A spin-8 Bose gas with collision energies 7, 2, 1, 8, 7, 8, 1, 0, 5: bounds for all particle numbers

N bosons of spin f = 8 share one spatial mode, so each has 17 states. With n_F the number of pairs of total spin F = 0, 2, 4, 6, 8, 10, 12, 14, 16,
H = 7 n₀ + 2 n₂ + n₄ + 8 n₆ + 7 n₈ + 8 n₁₀ + n₁₂ + 5 n₁₆.
Bound the ground-state energy E_N for every N, and the energy per pair e = lim 2E_N/N².

Bounds are rounded outwards (lower ones down, upper ones up), and the certificate's constant and x_F terms down. Gaps and percentages come from the printed numbers, and pair fractions are rounded to sum to 1.

The energy per pair is linear in the fractions x_F of pairs with each F, and any condensate bounds it from above. In one Zeeman state the x_F are squared Clebsch–Gordan coefficients, and the energies are about 5 for |8⟩, 2.581 for |7⟩, 2.351 for |6⟩, 4.123 for |5⟩, 4.467 for |4⟩, 4.866 for |3⟩, 4.005 for |2⟩, 3.882 for |1⟩ and 4.135 for |0⟩. The lowest has x = (0, 0, 0, 0, 0, 0, 91/261, 70/279, 360/899). Among all superpositions of two Zeeman states, the following have the two lowest interior minima. The state √p |7⟩ + √(1 − p) |4⟩ has at most (80/31) p² + 4.4669 (1 − p)² + (3530/899) p(1 − p), which is at most 2.459 at p = 0.802. The state √p |8⟩ + √(1 − p) |4⟩ has at most 5 p² + 4.4669 (1 − p)² + 1.3188 p(1 − p), which is at most 2.688 at p = 0.467. Varying all 17 amplitudes gives e ≤ 2.344, with x ≈ (0, 0, 0, <10⁻⁴, 0.0002, 0.0027, 0.3015, 0.2918, 0.4038).

For k = 1, …, 16, the rank-k multipole's square, N + 2 Σ R_k(F) n_F with the 6j symbol R_k(F) = 17{8 8 F; 8 8 k}, isn't negative. So G_k = Σ R_k(F) x_F ≥ −1/(N − 1), which tends to 0. Minimizing over the x_F under such conditions bounds e from below. Start from e ≥ 0 at x₁₄ = 1, and each time impose the violated one that gains most. Bounds come from the unrounded minima.
1. G₃ = (−1596 x₀ − 1211 x₂ − 469 x₄ + 301 x₆ + 714 x₈ + 505 x₁₀ − 231 x₁₂ − 735 x₁₄ + 784 x₁₆)/1596 is −35/76 there. Imposing G₃ ≥ 0 gives e ≥ 1.910, at x₁₂ = 112/145 and x₁₆ = 33/145. In its place, G₄ (which was −0.29) would give 0.451 and G₂ (which was −0.18) would give 0.229.
2. G₇ = (−511290 x₀ − 27807 x₂ + 214705 x₄ − 106035 x₆ − 79875 x₈ + 162565 x₁₀ − 159159 x₁₂ + 200265 x₁₄ + 16900 x₁₆)/511290 is −0.233 there. Imposing G₇ ≥ 0 gives e ≥ 2.173, at x₁₂ ≈ 0.374, x₁₄ ≈ 0.266 and x₁₆ ≈ 0.360. In its place, G₆ (which was −0.15) would give 2.115, G₂ (which was −0.22) would give 2.060 and G₈ (which was −0.0035) would give 1.921.
All 16 now hold. As Σ x_F = 1,
7 x₀ + 2 x₂ + x₄ + 8 x₆ + 7 x₈ + 8 x₁₀ + x₁₂ + 5 x₁₆ ≥ 2.1724 + 5.68 G₃ + 1.13 G₇ + 11.6376 x₀ + 4.1988 x₂ + 0.0222 x₄ + 4.9907 x₆ + 2.463 x₈ + 3.671 x₁₀,
so for every N, 2.1724 N(N − 1) − 6.81 N ≤ 2E_N ≤ 2.344 N(N − 1). This certificate is rounded. The unrounded one, which isn't printed, proves the stronger 2.173.

Unrounded, the best condensate has, for k ≤ 8, G₁ ≈ 0.52, G₂ ≈ 0.080, G₃ ≈ 0.021, G₄ ≈ 0.14, G₅ ≈ 0.16, G₆ ≈ 0.069, G₇ ≈ 0.035, G₈ ≈ 0.087. With its energy rounded up to 2.344, the excess of 0.1716 over 2.1724 comes from the certificate's terms (multiplier times value in the unrounded state), led by 5.68·0.0213 for G₃ (71%), 1.13·0.0346 for G₇ (23%) and 3.671·0.00266 for x₁₀ (6%).

Any q of the bosons have at least the q-particle ground energy, so that energy per pair also bounds e. It can be taken for the plain H, or after subtracting the best multiples of the G_k.
q | levels | e ≥, plain | e ≥, with G_k | gap | time
2 | 9 | 0.000 | 2.173 | 11% | 2 ms
3 | 41 | 0.818 | 2.173 | 11% | 0.1 s
4 | 177 | 1.495 | 2.173 | 11% | 0.3 s
Gaps are shares of 607/153 − 2.344, the gain over the mean pair energy. So 2.173 ≤ e ≤ 2.344, with the lower bound from the unrounded certificate. With the energy capped at that upper bound, the linear program proves that the optimal condensate has x₀ ≤ 0.013 and a spin per boson, √(72 G₁), of 4.47 to 6.62.

At finite N, the bounds on E_N are:
N | ≥ (same certificate) | ≥ (linear program at this N) | ≤ (diagonalization) | ≤ (condensate)
4 | −0.6 | 2.4 | 9.0 | 14.1
5 | 4.6 | 7.3 | 16.3 | 23.5
6 | 12.1 | 14.3 | 27.1 | 35.2
8 | 33.5 | 36.2 | 54.4 | 65.7